BH₂⁶⁺ as an isosceles triangle: a lower bound from the local energy, built term by term

An electron moves around these fixed nuclei, with positions (x, y, z) in bohr:
  1: charge 5 at (0, 0, 0)
  2: charge 1 at (0.21, −0.15, 0)
  3: charge 1 at (0.42, 0, 0)
E is the ground-state energy. In atomic units, without the constant repulsion between the nuclei, H = −∇²/2 + V, where V is the sum over the nuclei of −(charge)/(distance from the nucleus). Write Δ for ∇².
A variational calculation with many Gaussians gives E ≈ −18.326 (computed). The task is to prove a lower bound without a basis set.

Terms that are alike share a coefficient, and are written as sums:
  Σ_A is over nucleus 1
  Σ_B is over nucleus 2
  Σ_C is over nucleus 3
  Σ_K is over the pair (1, 2), 0.26 apart
  Σ_L is over the pair (2, 3), 0.26 apart
  Σ_M is over the pair (1, 3), 0.42 apart
  Σ_T is over the triple (1, 2, 3)
Inside a sum, a, b and d are the electron's distances from the first, second and third nucleus. So |∇a| = 1 and Δa = 2/a, and c = ∇a·∇b is the cosine of the angle between the directions to the two nuclei. Also r² = x² + y² + z².

The local energy of φ = exp(−S) is
  W = Hφ/φ = V + ΔS/2 − |∇S|²/2.
For any state ψ, integration by parts gives ⟨ψ|H − W|ψ⟩ = ∫|∇ψ − ψ∇φ/φ|²/2 ≥ 0, so E ≥ inf W (Barta's inequality). Here S must be finite inside the region. It may have cusps, but no kink across a surface, which would add a delta function to W. W is concave in the coefficients of S, so optimizing them is a convex problem with one constraint for each configuration, and only a few constraints are active. Adding a multiple of f to S changes W at the rate Δf/2 − ∇S·∇f. It can raise the best bound by at most its coefficient times the sum of these rates, weighted by the active constraints' Lagrange multipliers. Limits are for ε → 0⁺. Where W diverges, the constraint is that its leading coefficient is not negative, and the rates are those of that coefficient. The rates use the printed coefficients. Multipliers and optimized values are only computed. The multipliers add up to 1, apart from those where W diverges, and negligible ones are left out. “Proved” means that W ≥ the bound was verified for all configurations by interval arithmetic on boxes, with 1/r as a coordinate far away, and with each pole bounded through its coefficient. Proved bounds are rounded down, and the gaps and their percentages come from the bounds and E as printed.

Start with S = α Σ_A(a) + β Σ_B(a) + γ Σ_C(a), a product of orbitals on all the nuclei. W's poles at the nuclei must not be negative, so α ≥ 5, β ≥ 1 and γ ≥ 1. But far away all the ∇a are parallel, so |∇S|² tends to at least 49, and the best bound is only −49/2. S needs each cusp only near its own nucleus.

Each new term comes from a scan of simple ones, with additive constants sized from the variational calculation. Every candidate in turn is added, with all the coefficients roughly optimized, and one is picked by how close its bound comes to the computed E, with a penalty for a long formula. The other candidates shown are sampled afterwards, favouring those that gain, but leaving out any that beat it or nearly tie. Pairs of the candidates shown are tried too, though some may be skipped. A pair is kept only if it looks clearly better than those tried that include the term picked and have no tiny coefficient. The search also tries dropping a term that it added earlier, or changing any additive constant in it. These tries are reported only when they are adopted.

Round 1. About 320 candidates are tried for a term δf, including these:
  f = ln(5 Σ_A(exp(−4a)) + Σ_B(exp(−4a)) + Σ_C(exp(−4a))).
  f = x²y²/(0.02 + r²)², Δf = 2x²/(0.02 + r²)² + 2y²/(0.02 + r²)² − 44x²y²/(0.02 + r²)³ + 24r²x²y²/(0.02 + r²)⁴.
  f = Σ_K(ab/(a + b)), Δf = Σ_K(2a/(b(a + b)) + 2b/(a(a + b)) + 2c/(a + b) − 2a(2 + c)/(a + b)² − 2b(2 + c)/(a + b)² + 4ab(1 + c)/(a + b)³).
  f = ln(2 Σ_A(exp(−6a)) + Σ_B(exp(−6a)) + Σ_C(exp(−6a))).
  f = Σ_L(b/(0.1 + a)), Δf = Σ_L(2/(b(0.1 + a)) − 2b/(a(0.1 + a)²) − 2c/(0.1 + a)² + 2b/(0.1 + a)³).
  f = Σ_T(1/(a + b + d)).
With all the coefficients optimized again:
  f | best δ | bound
  ln(5 Σ_A(exp(−4a)) + Σ_B(exp(−4a)) + Σ_C(exp(−4a))) | −0.66 | −18.7
  x²y²/(0.02 + r²)² | no gain (meaning under about 1% of what is left to gain)
  Σ_K(ab/(a + b)) | 1.3 | −21.2
  ln(2 Σ_A(exp(−6a)) + Σ_B(exp(−6a)) + Σ_C(exp(−6a))) | −0.27 | −18.9
  Σ_L(b/(0.1 + a)) | −0.042 | −22.7
  Σ_T(1/(a + b + d)) | −0.016 | −24.0
Keep ln(5 Σ_A(exp(−4a)) + Σ_B(exp(−4a)) + Σ_C(exp(−4a))), so that S = α Σ_A(a) + β Σ_B(a) + γ Σ_C(a) + δ ln(5 Σ_A(exp(−4a)) + Σ_B(exp(−4a)) + Σ_C(exp(−4a))).
With δ = −0.66, γ = 0.14, β = 0.27 and α = 2.7, E ≥ −18.76 is proved, which leaves a gap of 0.43 to the computed E.
At the optimum, the active constraints are:
  (1) (0.17, −0.09, 0.21), 0.22 from nucleus 2: multiplier 0.67
  (2) (−0.106, 0.037, 0), 0.11 from nucleus 1: multiplier 0.31
  (3) (0.32, −0.21, 0), 0.13 from nucleus 2: multiplier 0.02

Round 2. About 270 candidates are tried for a term ηf, including these:
  f = ln(Σ_A(exp(−6a)) + Σ_B(exp(−6a)) + 0.03 Σ_C(exp(−6a))).
  f = Σ_K(a/(0.3 + b)), Δf = Σ_K(2/(a(0.3 + b)) − 2a/(b(0.3 + b)²) − 2c/(0.3 + b)² + 2a/(0.3 + b)³).
  f = Σ_K(a/(1 + b)), Δf = Σ_K(2/(a(1 + b)) − 2a/(b(1 + b)²) − 2c/(1 + b)² + 2a/(1 + b)³).
  f = ln(Σ_A(exp(−10a)) + Σ_B(exp(−10a)) + 30 Σ_C(exp(−10a))).
  f = Σ_A(√(0.2 + a²)), Δf = Σ_A(3/√(0.2 + a²) − a²/((0.2 + a²)√(0.2 + a²))).
  f = Σ_K(b/(1 + a)), Δf = Σ_K(2/(b(1 + a)) − 2b/(a(1 + a)²) − 2c/(1 + a)² + 2b/(1 + a)³).
With all the coefficients optimized again:
  f | rates at (1), (2), (3) | weighted sum | best η | bound
  ln(Σ_A(exp(−6a)) + Σ_B(exp(−6a)) + 0.03 Σ_C(exp(−6a))) | 3.8, −12, −11 | −1.4 | −0.040 | −18.71
  Σ_K(a/(0.3 + b)) | −3.9, 3.7, −13 | −1.7 | −0.11 | −18.61
  Σ_K(a/(1 + b)) | −1.6, 2.0, −3.7 | −0.53 | −0.53 | −18.52
  ln(Σ_A(exp(−10a)) + Σ_B(exp(−10a)) + 30 Σ_C(exp(−10a))) | −7.0, −7.0, −22 | −7.3 | −0.0046 | −18.73
  Σ_A(√(0.2 + a²)) | −0.12, 1.8, −1.2 | 0.45 | 0.18 | −18.70
  Σ_K(b/(1 + a)) | 0.91, −4.1, 1.8 | −0.63 | −0.54 | −18.50
Keep Σ_K(b/(1 + a)), so that S = α Σ_A(a) + β Σ_B(a) + γ Σ_C(a) + δ ln(5 Σ_A(exp(−4a)) + Σ_B(exp(−4a)) + Σ_C(exp(−4a))) + η Σ_K(b/(1 + a)).
With η = −0.54, δ = −0.57, γ = 0.15, β = 0.775 and α = 2.856, E ≥ −18.502 is proved, which leaves a gap of 0.18.
At the optimum, the active constraints are:
  (1) (−0.047, −0.105, 0.001), 0.12 from nucleus 1: multiplier 0.41
  (2) (0.16, 0.26, 0), 0.31 from nucleus 1: multiplier 0.41
  (3) (0.34, −0.19, 0), 0.14 from nucleus 2: multiplier 0.14
  (4) (−1.46, 1.73, 0), 2.3 from nucleus 1: multiplier 0.04

Round 3. About 270 candidates are tried for a term ζf, including these:
  f = ln(Σ_A(exp(−5a)) + 2 Σ_B(exp(−5a)) + Σ_C(exp(−5a))).
  f = Σ_B(ln(0.1 + a)), Δf = Σ_B(2/(a(0.1 + a)) − 1/(0.1 + a)²).
  f = x/(0.05 + r²), Δf = 8r²x/(0.05 + r²)³ − 10x/(0.05 + r²)².
  f = Σ_M(ln(0.2 + ab)), Δf = Σ_M(2a/(b(0.2 + ab)) + 2b/(a(0.2 + ab)) + 2c/(0.2 + ab) − a²/(0.2 + ab)² − b²/(0.2 + ab)² − 2abc/(0.2 + ab)²).
  f = Σ_M(1/(a + b)), Δf = Σ_M(−2/(a(a + b)²) − 2/(b(a + b)²) + 4(1 + c)/(a + b)³).
With all the coefficients optimized again:
  f | rates at (1), (2), (3), (4) | weighted sum | best ζ | bound
  ln(Σ_A(exp(−5a)) + 2 Σ_B(exp(−5a)) + Σ_C(exp(−5a))) | −7.4, 10, −6.6, 28 | 1.3 | 0.018 | −18.481
  Σ_B(ln(0.1 + a)) | 1.4, −6.2, 1.3, −2.2 | −1.9 | −0.0099 | −18.482
  x/(0.05 + r²) | 78, −8.2, −4.5, −0.67 | 28 | 0.0018 | −18.461
  Σ_M(ln(0.2 + ab)) | 5.8, −2.4, 2.5, −4.7 | 1.6 | 0.029 | −18.463
  Σ_M(1/(a + b)) | 9.9, 11, 6.8, 0.52 | 9.5 | 0.0049 | −18.456
Keep Σ_M(1/(a + b)), so that S = α Σ_A(a) + β Σ_B(a) + γ Σ_C(a) + δ ln(5 Σ_A(exp(−4a)) + Σ_B(exp(−4a)) + Σ_C(exp(−4a))) + η Σ_K(b/(1 + a)) + ζ Σ_M(1/(a + b)).
With ζ = 0.005, η = −0.48, δ = −0.583, γ = 0.166, β = 0.71 and α = 2.84, E ≥ −18.459 is proved, which leaves a gap of 0.13.
At the optimum, the active constraints are:
  (1) (−0.13, −0.04, 0), 0.14 from nucleus 1: multiplier 0.27
  (2) (0.12, 0.35, 0), 0.37 from nucleus 1: multiplier 0.2
  (3) (0.17, 0.03, 0), 0.17 from nucleus 1: multiplier 0.18
  (4) (−0.06, −0.12, 0), 0.13 from nucleus 1: multiplier 0.18
  (5) (0.33, −0.19, 0), 0.13 from nucleus 2: multiplier 0.11
  (6) (−0.85, 1.17, 0), 1.4 from nucleus 1: multiplier 0.06

Round 4. About 270 candidates are tried for a term κf, including these:
  f = ln(Σ_A(exp(−10a)) + Σ_B(exp(−10a)) + 1.5 Σ_C(exp(−10a))).
  f = Σ_T(abd/(a + b + d)³).
  f = x/(0.2 + r²)², Δf = 24r²x/(0.2 + r²)⁴ − 20x/(0.2 + r²)³.
  f = x/√(0.05 + r²), Δf = 3r²x/((0.05 + r²)²√(0.05 + r²)) − 5x/((0.05 + r²)√(0.05 + r²)).
With all the coefficients optimized again:
  f | rates at (1), (2), (3), (4), (5), (6) | weighted sum | best κ | bound
  ln(Σ_A(exp(−10a)) + Σ_B(exp(−10a)) + 1.5 Σ_C(exp(−10a))) | −11, 34, −3.2, −7.9, −4.9, 53 | 4.5 | 0.0044 | −18.446
  Σ_T(abd/(a + b + d)³) | −0.081, −0.072, −1.2, −0.15, −0.34, −0.0027 | −0.32 | −0.10 | −18.426
  x/(0.2 + r²)² | 190, −0.86, −150, 98, −13, −1.8 | 40 | 0.00081 | −18.441
  x/√(0.05 + r²) | 31, −1.8, −23, 16, −7.4, 0.39 | 6.0 | 0.0080 | −18.429
Keep Σ_T(abd/(a + b + d)³), so that S = α Σ_A(a) + β Σ_B(a) + γ Σ_C(a) + δ ln(5 Σ_A(exp(−4a)) + Σ_B(exp(−4a)) + Σ_C(exp(−4a))) + η Σ_K(b/(1 + a)) + ζ Σ_M(1/(a + b)) + κ Σ_T(abd/(a + b + d)³).
With κ = −0.1, ζ = 0.007, η = −0.44, δ = −0.592, γ = 0.17, β = 0.666 and α = 2.825, E ≥ −18.428 is proved, which leaves a gap of 0.10.
At the optimum, the active constraints are:
  (1) (0.11, 0.38, 0), 0.40 from nucleus 1: multiplier 0.43
  (2) (−0.049, −0.134, 0), 0.14 from nucleus 1: multiplier 0.32
  (3) (0.32, −0.18, 0), 0.11 from nucleus 2: multiplier 0.11
  (4) (0.17, 0.03, 0), 0.17 from nucleus 1: multiplier 0.1
  (5) (−0.11, −0.07, 0), 0.13 from nucleus 1: multiplier 0.04
  (6) (ε, 0, 0), on nucleus 1: εW → α − 3.61δ − 0.258η − 5.67ζ + 0.348κ − 5 (to three digits), multiplier 0.74

Round 5. About 260 candidates are tried for a term νf, including these:
  f = Σ_L(ab/(0.3 + a + b)), Δf = Σ_L(2a/(b(0.3 + a + b)) + 2b/(a(0.3 + a + b)) + 2c/(0.3 + a + b) − 2a(2 + c)/(0.3 + a + b)² − 2b(2 + c)/(0.3 + a + b)² + 4ab(1 + c)/(0.3 + a + b)³).
  f = Σ_M(ln(a² + b²)), Δf = Σ_M(12/(a² + b²) − 4a²/(a² + b²)² − 4b²/(a² + b²)² − 8abc/(a² + b²)²).
  f = Σ_K((a − b)⁴), Δf = Σ_K(8(a − b)³/a − 8(a − b)³/b + 24(1 − c)(a − b)²).
  f = ln(0.5 Σ_A(exp(−4a)) + Σ_B(exp(−4a)) + Σ_C(exp(−4a))).
  f = y/(0.05 + r²), Δf = 8r²y/(0.05 + r²)³ − 10y/(0.05 + r²)².
  f = ln(Σ_A(exp(−10a)) + 0.5 Σ_B(exp(−10a)) + Σ_C(exp(−10a))).
  f = (x³ − 3xy²)/(0.05 + r²)³, Δf = −54x³/(0.05 + r²)⁴ + 162xy²/(0.05 + r²)⁴ + 48r²x³/(0.05 + r²)⁵ − 144r²xy²/(0.05 + r²)⁵.
With all the coefficients optimized again:
  f | rates at (1), (2), (3), (4), (5), (6) | weighted sum | best ν | bound
  Σ_L(ab/(0.3 + a + b)) | −1.17, 0.384, 0.756, 2.22, −0.876, 0 | −0.11 | −0.14 | −18.420
  Σ_M(ln(a² + b²)) | −13, −6.5, 0.71, 67, −13, 0 | −1.4 | −0.0027 | −18.424
  Σ_K((a − b)⁴) | 0.023, 0.12, −0.38, 0.0018, 0.046, −0.069 | −0.043 | −0.12 | −18.423
  ln(0.5 Σ_A(exp(−4a)) + Σ_B(exp(−4a)) + Σ_C(exp(−4a))) | 11.6, −2.12, −9.67, −14.7, 1.38, −1.92 | 0.41 | 0.0081 | −18.425
  y/(0.05 + r²) | −5.0, 130, 6.6, −28, 79, 0 | 41 | 0.00042 | −18.414
  ln(Σ_A(exp(−10a)) + 0.5 Σ_B(exp(−10a)) + Σ_C(exp(−10a))) | 35, −8.2, −7.4, 2.9, −16, −9.5 | 4.2 | 0.0075 | −18.403
  (x³ − 3xy²)/(0.05 + r²)³ | 88, −2500, 15, −2100, −280, 0 | −980 | −0.0000030 | −18.425
Keep ln(Σ_A(exp(−10a)) + 0.5 Σ_B(exp(−10a)) + Σ_C(exp(−10a))), so that S = α Σ_A(a) + β Σ_B(a) + γ Σ_C(a) + δ ln(5 Σ_A(exp(−4a)) + Σ_B(exp(−4a)) + Σ_C(exp(−4a))) + η Σ_K(b/(1 + a)) + ζ Σ_M(1/(a + b)) + κ Σ_T(abd/(a + b + d)³) + ν ln(Σ_A(exp(−10a)) + 0.5 Σ_B(exp(−10a)) + Σ_C(exp(−10a))).
With ν = 0.007, κ = −0.11, ζ = 0.007, η = −0.44, δ = −0.63, γ = 0.16, β = 0.658 and α = 2.758, E ≥ −18.406 is proved, which leaves a gap of 0.080.

In all, S = 2.758 Σ_A(a) + 0.658 Σ_B(a) + 0.16 Σ_C(a) − 0.63 ln(5 Σ_A(exp(−4a)) + Σ_B(exp(−4a)) + Σ_C(exp(−4a))) − 0.44 Σ_K(b/(1 + a)) + 0.007 Σ_M(1/(a + b)) − 0.11 Σ_T(abd/(a + b + d)³) + 0.007 ln(Σ_A(exp(−10a)) + 0.5 Σ_B(exp(−10a)) + Σ_C(exp(−10a)))
gives E ≥ −18.406. The gap is 0.44% of the binding energy, −E.